Entropy of the five-colouring problem on a two-dimensional net with coordination 3, 4, 5 and 6

The infinite net has sites A, B, C and D in each cell (x,y). The bonds are A–C, A–C(0,−1), A–D, A–D(0,−1), B–B(0,1), B–C(−1,0), B–D, B–D(0,−1), D–D(0,1) and their translates, where a bare letter means cell 0. Each site has one of the colours a, b, c, d, e, and δᵢⱼ is 1 for equal colours and 0 otherwise. The Boltzmann weight has a factor (1 − δᵢⱼ) for each bond. Z sums these weights on a box of N sites with free boundaries. Bound p = lim (ln Z)/N, the entropy per site.

Bounds are rounded outwards (lower ones down, upper ones up). Gaps and percentages come from the printed numbers.

Label sublattices by y mod 2, and give the states a, b, c, d, e independent probabilities (0, 0, 0, 1/2, 1/2) on A; (0, 0, 0, 0, 1) on B₀; (0, 0, 0, 1, 0) on B₁; (1/3, 1/3, 1/3, 0, 0) on C; (1/2, 1/2, 0, 0, 0) on D₀; (0, 0, 1, 0, 0) on D₁, which breaks no exclusion. No state has an entropy above p, so p ≥ 0.5345.

Order the sites by y, then x, then letter, and write the weight as a product of one factor W per site, which depends on that site and on a few earlier ones, its shield. Summing over the last site turns its W into a number R(shield), and so on backwards, so each site multiplies Z by between min R and max R. Moving a positive factor from some sites in one W to their translates in another leaves p unchanged, and can make R more even. Each site is numbered 0, and its shield 1, 2, … is the first k of its list, but always includes those before the semicolon, with which it interacts.
A: D(0,−1), C(0,−1); C(−1,0), D(1,−1), B(0,−1), B(1,−1), D(−1,0), C(1,−1)
B: C(−1,0), D(0,−1), B(0,−1); A, D(−1,0), D(1,−1), B(1,−1), B(−1,0)
C: A; D(1,−1), B(1,−1), B, D(0,−1), C(1,−1), D(2,−1), D(−1,0)
D: B, A, D(0,−1); C, D(−1,0), C(−1,0), D(1,−1), B(1,−1)
Shield states are listed up to permuting the colours. States that break an exclusion within the shield cannot occur, and are left out.

With nothing moved, only the sites that interact with site 0 matter.
A: W = (1 − δ₀₁)(1 − δ₀₂), so R(aa) = 4, R(ab) = 3.
B: With the exclusion already obeyed on 2–3, W = (1 − δ₀₁)(1 − δ₀₂)(1 − δ₀₃), so R(aab) = R(aba) = 3, R(abc) = 2.
C: W = (1 − δ₀₁), and R = 4 always.
D: With the exclusion already obeyed on 1–3 and 2–3, W = (1 − δ₀₁)(1 − δ₀₂)(1 − δ₀₃), so R(aab) = 3, R(abc) = 2.
Hence 3 × 2 × 4 × 2 ≤ e^(4p) ≤ 4 × 3 × 4 × 3, and 0.967 ≤ p ≤ 1.243.

At k = 3, move factors from 1,2 of B to 0,2 of C and 1,3 of B to 0,3 of C.
A: W = (1 − δ₀₁)(1 − δ₀₂), so R(aaa) = R(aab) = 4, R(aba) = R(abb) = R(abc) = 3.
B: With the exclusion already obeyed on 2–3, W = (1 − δ₀₁)(1 − δ₀₂)(1 − δ₀₃) · (2/3)^(δ₁₂ + δ₁₃), and R = 3×2/3 = 2 always.
C: With the exclusion already obeyed on 2–3, W = (1 − δ₀₁) · (3/2)^(δ₀₂ + δ₀₃), so R(aab) = R(aba) = 3/2 + 3 = 9/2, R(abc) = 2×3/2 + 2 = 5.
D: With the exclusion already obeyed on 1–3 and 2–3, W = (1 − δ₀₁)(1 − δ₀₂)(1 − δ₀₃), so R(aab) = 3, R(abc) = 2.
Hence 3 × 2 × 9/2 × 2 ≤ e^(4p) ≤ 4 × 2 × 5 × 3, and 0.997 ≤ p ≤ 1.197.

At k = 4, move factors from 1,2 of A to 0,4 of D; 1,2 of B to 0,2 of C; 1,3 of B to 0,3 of C and 1,2 of D to 0,4 of B.
A: W = (1 − δ₀₁)(1 − δ₀₂) · (3/4)^δ₁₂, and R = 4×3/4 = 3 always.
B: With the exclusion already obeyed on 2–3 and 2–4, W = (1 − δ₀₁)(1 − δ₀₂)(1 − δ₀₃) · (5/7)^(−δ₀₄ + δ₁₂ + δ₁₃), so R(aabb) = R(abaa) = 3×5/7 = 15/7, R(aabc) = R(abac) = 1 + 2×5/7 = 17/7, R(abca) = R(abcc) = 2, R(abcd) = 7/5 + 1 = 12/5.
C: With the exclusion already obeyed on 2–3, W = (1 − δ₀₁) · (7/5)^(δ₀₂ + δ₀₃), so R(abca) = R(abcb) = R(abcc) = R(abcd) = 2×7/5 + 2 = 24/5, and otherwise R = 22/5.
D: With the exclusion already obeyed on 1–3, 2–3 and 2–4, W = (1 − δ₀₁)(1 − δ₀₂)(1 − δ₀₃) · (4/3)^δ₀₄ · (5/7)^δ₁₂, so R(aabb) = 3×5/7 = 15/7, R(aabc) = 20/21 + 2×5/7 = 50/21, R(abca) = R(abcc) = 2, R(abcd) = 4/3 + 1 = 7/3.
Hence 3 × 2 × 22/5 × 2 ≤ e^(4p) ≤ 3 × 17/7 × 24/5 × 50/21, and 0.991 ≤ p ≤ 1.106.

Next, arbitrary moved factors are optimized for each side separately, the lower one by a local search. The upper bound is then the Markov entropy decomposition, which replaces the entropy per site by that of a site given its shield. Gaps are relative to Δ ≈ 1.06, the midpoint of the best bounds.
k | shield states | p ≥ | p ≤ | gap/Δ | time
1 | 8 | 0.967 | 1.243 | 26% | 0.06 s
2 | 9 | 0.967 | 1.243 | 26% | 0.06 s
3 | 13 | 0.997 | 1.197 | 19% | 0.07 s
4 | 37 | 0.997 | 1.097 | 9.4% | 0.08 s
5 | 104 | 1.041 | 1.080 | 3.7% | 0.1 s
6 | 351 | 1.0562 | 1.0658 | 0.91% | 0.2 s
7 | 1,474 | 1.0581 | 1.0645 | 0.60% | 1 s
8 | 6,252 | 1.0602 | 1.0636 | 0.32% | 7 s

The Bethe approximation, 1.1074, lies 4.1% of Δ above the best upper bound. At k = 6, the upper bound is 1.243 with nothing moved, no better with one-site factors, 1.0759 with pairs, 1.0702 with triples and 1.0658 with four-site factors, as with all factors.